Concavity in a coupling for Rydberg atoms with blockade on a graph of seven sites and eleven bonds

The bonds ⟨ij⟩ are 1–2, 1–3, 1–4, 2–5, 2–6, 3–4, 3–5, 4–6, 4–7, 5–6, 6–7. Each atom is 0 or 1 (excited, at energy δ), and bonded atoms are never both excited. Each allowed flip has amplitude −g. Bound the lowest eigenvalue E(δ) over the whole range given, and at its midpoint the ground-state mean O of dH/dδ, which is the number of excited sites.
  (a) g = 1; −7 ≤ δ ≤ −1
  (b) g = 3; −1 ≤ δ ≤ 3
  (c) g = 2 on site 7, 1 on sites 4, 6 and 3 elsewhere; 0 ≤ δ ≤ 4

Bounds are rounded outwards (lower ones down, upper ones up). Percentages come from the rounded numbers as printed.

(a) No off-diagonal element is positive, so by Perron–Frobenius some ground state is nonnegative and has every symmetry. Up to the site permutations (1 3)(2 5) and (1 2)(3 5)(4 6), the amplitudes (with their weights) are ψ₁ on 0000000 (1), ψ₂ on 1000000 (4), ψ₃ on 0001000 (2), ψ₄ on 0000001 (1), ψ₅ on 1000100 (2), ψ₆ on 1000010 (4), ψ₇ on 1000001 (4), ψ₈ on 1000101 (2). The weight w counts the configurations that share an amplitude. H is symmetric for the squared norm Σ wψ², and ⟨H⟩ = Σ wψ(Hψ)/Σ wψ². On the amplitudes, H acts as
  (Hψ)₁ = −4ψ₂ − 2ψ₃ − ψ₄
  (Hψ)₂ = −ψ₁ + δψ₂ − ψ₅ − ψ₆ − ψ₇
  (Hψ)₃ = −ψ₁ + δψ₃ − 2ψ₆
  (Hψ)₄ = −ψ₁ + δψ₄ − 4ψ₇
  (Hψ)₅ = −2ψ₂ + 2δψ₅ − ψ₈
  (Hψ)₆ = −ψ₂ − ψ₃ + 2δψ₆
  (Hψ)₇ = −ψ₂ − ψ₄ + 2δψ₇ − ψ₈
  (Hψ)₈ = −ψ₅ − 2ψ₇ + 3δψ₈

For any positive ψ, the lowest level is a weighted average of the entry-by-entry ratios Hψ/ψ, as the overlap of ψ with that nonnegative ground state shows. So the least ratio is a lower bound (Barta). Barta's bound at the two ends:
  at δ = −7, ψ = (1, 1, 1, 2, 6, 1, 6, 41) gives Hψ = (−8, −21, −10, −39, −127, −16, −128, −879) and E ≥ −879/41 ≥ −21.44
  at δ = −1, ψ = (33, 26, 14, 40, 30, 13, 34, 44) gives Hψ = (−172, −136, −73, −209, −156, −66, −178, −230) and E ≥ −89/17 ≥ −5.24
A minimum of linear functions is concave, so in between E lies above the chord through these bounds: E ≥ −2.54 + 2.7δ.

The trial state (0, 1, 0, 2, 4, 0, 4, 15) gives
  E ≤ [−32 − 32 − 136 − 288 − 360 + (4 + 4 + 64 + 128 + 1350)δ]/(4 + 4 + 32 + 64 + 450) = (−848 + 1550δ)/554,
so −13.340 ≤ E(−4) ≤ −12.72. The midpoint's ground state is a trial state at both ends, so E(midpoint ± s) ≤ E(midpoint) ± sO. Thus (−5.24 + 12.72)/3 ≤ O ≤ (−12.72 + 21.44)/3, or 2.493 ≤ O ≤ 2.907. Numerically (uncertified) E(−4) ≈ −12.734 and O ≈ 2.824, so the range is 15% of |O|.

(b) Now
  (Hψ)₁ = −12ψ₂ − 6ψ₃ − 3ψ₄
  (Hψ)₂ = −3ψ₁ + δψ₂ − 3ψ₅ − 3ψ₆ − 3ψ₇
  (Hψ)₃ = −3ψ₁ + δψ₃ − 6ψ₆
  (Hψ)₄ = −3ψ₁ + δψ₄ − 12ψ₇
  (Hψ)₅ = −6ψ₂ + 2δψ₅ − 3ψ₈
  (Hψ)₆ = −3ψ₂ − 3ψ₃ + 2δψ₆
  (Hψ)₇ = −3ψ₂ − 3ψ₄ + 2δψ₇ − 3ψ₈
  (Hψ)₈ = −3ψ₅ − 6ψ₇ + 3δψ₈

Barta's bound at the two ends:
  at δ = −1, ψ = (60, 37, 25, 51, 30, 18, 34, 31) gives Hψ = (−747, −463, −313, −639, −375, −222, −425, −387) and E ≥ −213/17 ≥ −12.53
  at δ = 3, ψ = (56, 23, 20, 27, 11, 9, 12, 6) gives Hψ = (−477, −195, −162, −231, −90, −75, −96, −51) and E ≥ −77/9 ≥ −8.56
The chord gives E ≥ −11.5375 + 0.9925δ.

The trial state (14, 7, 5, 9, 4, 3, 5, 3) gives
  E ≤ [−1974 − 2184 − 600 − 918 − 408 − 432 − 1140 − 252 + (196 + 50 + 81 + 64 + 72 + 200 + 54)δ]/(196 + 196 + 50 + 81 + 32 + 36 + 100 + 18) = (−7908 + 717δ)/709,
so −10.545 ≤ E(1) ≤ −10.14. The ends then give (−8.56 + 10.14)/2 ≤ O ≤ (−10.14 + 12.53)/2, or 0.790 ≤ O ≤ 1.195. Numerically E(1) ≈ −10.156 and O ≈ 1.000, so the range is 41% of |O|.

(c) Now
  (Hψ)₁ = −12ψ₂ − 2ψ₃ − 2ψ₄
  (Hψ)₂ = −3ψ₁ + δψ₂ − 3ψ₅ − ψ₆ − 2ψ₇
  (Hψ)₃ = −ψ₁ + δψ₃ − 6ψ₆
  (Hψ)₄ = −2ψ₁ + δψ₄ − 12ψ₇
  (Hψ)₅ = −6ψ₂ + 2δψ₅ − 2ψ₈
  (Hψ)₆ = −ψ₂ − 3ψ₃ + 2δψ₆
  (Hψ)₇ = −2ψ₂ − 3ψ₄ + 2δψ₇ − 3ψ₈
  (Hψ)₈ = −2ψ₅ − 6ψ₇ + 3δψ₈

Barta's bound at the two ends:
  at δ = 0, ψ = (58, 35, 12, 54, 28, 8, 33, 27) gives Hψ = (−552, −332, −106, −512, −264, −71, −313, −254) and E ≥ −276/29 ≥ −9.52
  at δ = 4, ψ = (25, 10, 4, 10, 5, 2, 4, 2) gives Hψ = (−148, −60, −21, −58, −24, −6, −24, −10) and E ≥ −6
The chord gives E ≥ −9.52 + 0.88δ.

The trial state (10, 5, 2, 6, 3, 1, 3, 2) gives
  E ≤ [−760 − 920 − 64 − 336 − 204 − 44 − 408 − 96 + (100 + 8 + 36 + 36 + 8 + 72 + 24)δ]/(100 + 100 + 8 + 36 + 18 + 4 + 36 + 8) = (−2832 + 284δ)/310,
so −7.760 ≤ E(2) ≤ −7.3. The ends then give (−6 + 7.3)/2 ≤ O ≤ (−7.3 + 9.52)/2, or 0.650 ≤ O ≤ 1.110. Numerically E(2) ≈ −7.316 and O ≈ 0.877, so the range is 52% of |O|.